Stability against breakup of charges (−3, +2, +2, −1) of masses (3, 1.5, 1, 1) in a plane

Four point charges move in a continuous plane, with H = Σ pᵢ²/2mᵢ + Σᵢ<ⱼ qᵢqⱼ/rᵢⱼ and ħ = 1. Particles 1 to 4 have charges −3, +2, +2, −1 and masses 3, 1.5, 1, 1. E is the bottom of the spectrum, at zero total momentum. Labels such as 12 name groups of particles. Is there a bound state, and by how much?

All bounds are rounded outwards (lower ones down, upper ones up). Percentages come from the printed numbers and, except the first trial function's, are rounded down.

By the HVZ theorem the continuum starts at the lowest breakup into two fragments. A trial energy proves binding only against lower bounds on those. A fragment with no attraction counts as 0, and a pair with attraction −g/r and ν = 1/mᵢ + 1/mⱼ has −2g²/ν. Triples are bounded below by a verified local energy (Barta) or by their pairs. Upper bounds come from Gaussians or from their own breakups. Rounded outwards:
12: g = 6, ν = 1, energy −72
13: g = 6, ν = 4/3, energy −54
24: g = 2, ν = 5/3, energy −4.8
34: g = 2, ν = 2, energy −4
123: [−86.526, −86.071], at least 19% below its pair 12
124: [−72.114, −72.000], not shown to be below its pair 12
134: [−54.095, −54.000], not shown to be below its pair 13
234: [−4.810, −4.800], not shown to be below its pair 24

The breakups are:
fragments | their charges | energy
123 + 4 | +1, −1 | [−86.526, −86.071]
12 + 34 | −1, +1 | −76
124 + 3 | −2, +2 | [−72.114, −72.000]
13 + 24 | −1, +1 | −58.8
134 + 2 | −2, +2 | [−54.095, −54.000]
234 + 1 | +3, −3 | [−4.810, −4.800]
14 + 23 | −4, +4 | 0
The lowest is 123 + 4. If the lowest breakup has oppositely charged fragments, their 1/r tail binds them. Here every breakup is of that type. So the system is bound whatever a trial function gives.

A first trial function is exp(−Σ aᵢⱼrᵢⱼ²), with a₁₂ = 54, a₁₃ = 5.6, a₂₄ = 0.36, a₃₄ = 0.42 and the rest zero. Its kinetic energy is Σaν ≈ (54 × 1 + 5.6 × 4/3 + 0.36 × 5/3 + 0.42 × 2) ≈ 62.9. Each ⟨1/r⟩ is √(2π/Ω), where Ω is the pair's resistance in a network of conductances aᵢⱼ: Ω₁₂ = 0.01845, Ω₁₃ = 0.1726, Ω₁₄ = 1.336, Ω₂₃ = 0.1898, Ω₂₄ = 1.337, Ω₃₄ = 1.322. The potential energy is −6 × 18.45 − 6 × 6.034 + 3 × 2.169 + 4 × 5.754 − 2 × 2.168 − 2 × 2.180 ≈ −126.1. The total, about −63.2, is 27% short of −86.526.

Sums of such Gaussians, with every aᵢⱼ locally optimized as a random search adds terms, under a growing cap on their widths, give in ball arithmetic the upper bounds U. Margins are relative, and rounded down.
Gaussians | U | margin below −86.526 | below −86.071 (no proof) | seconds
1 | −63.3 | −26.9% | −26.5% | 0.04
3 | −80.3 | −7.20% | −6.71% | 0.1
8 | −86.0 | −0.608% | −0.0825% | 0.3
20 | −87.407 | 1.01% | 1.55% | 0.9
60 | −87.789 | 1.45% | 1.99% | 2.3
200 | −87.836 | 1.51% | 2.05% | 11

U first passes −86.526 with 20 Gaussians. The system is bound, by at least 1.31. A separate splitting of H into triples gives E ≥ −90.15, so the binding energy is at most 4.08.

In the last trial state (⟨1/r⟩ is rounded so as to raise the energy, and ⟨r⟩ is uncertified):
pairs | qᵢqⱼ | ⟨1/r⟩ | ⟨r⟩ | ⟨r⟩ of the pair alone
12 | −6 | 21.477 | 0.0984 | 0.0833
13 | −6 | 12.392 | 0.179 | 0.111
14 | +3 | 2.8323 | 0.612 | –
23 | +4 | 7.8339 | 0.214 | –
24 | −2 | 2.9932 | 0.613 | 0.417
34 | −2 | 3.1496 | 0.613 | 0.500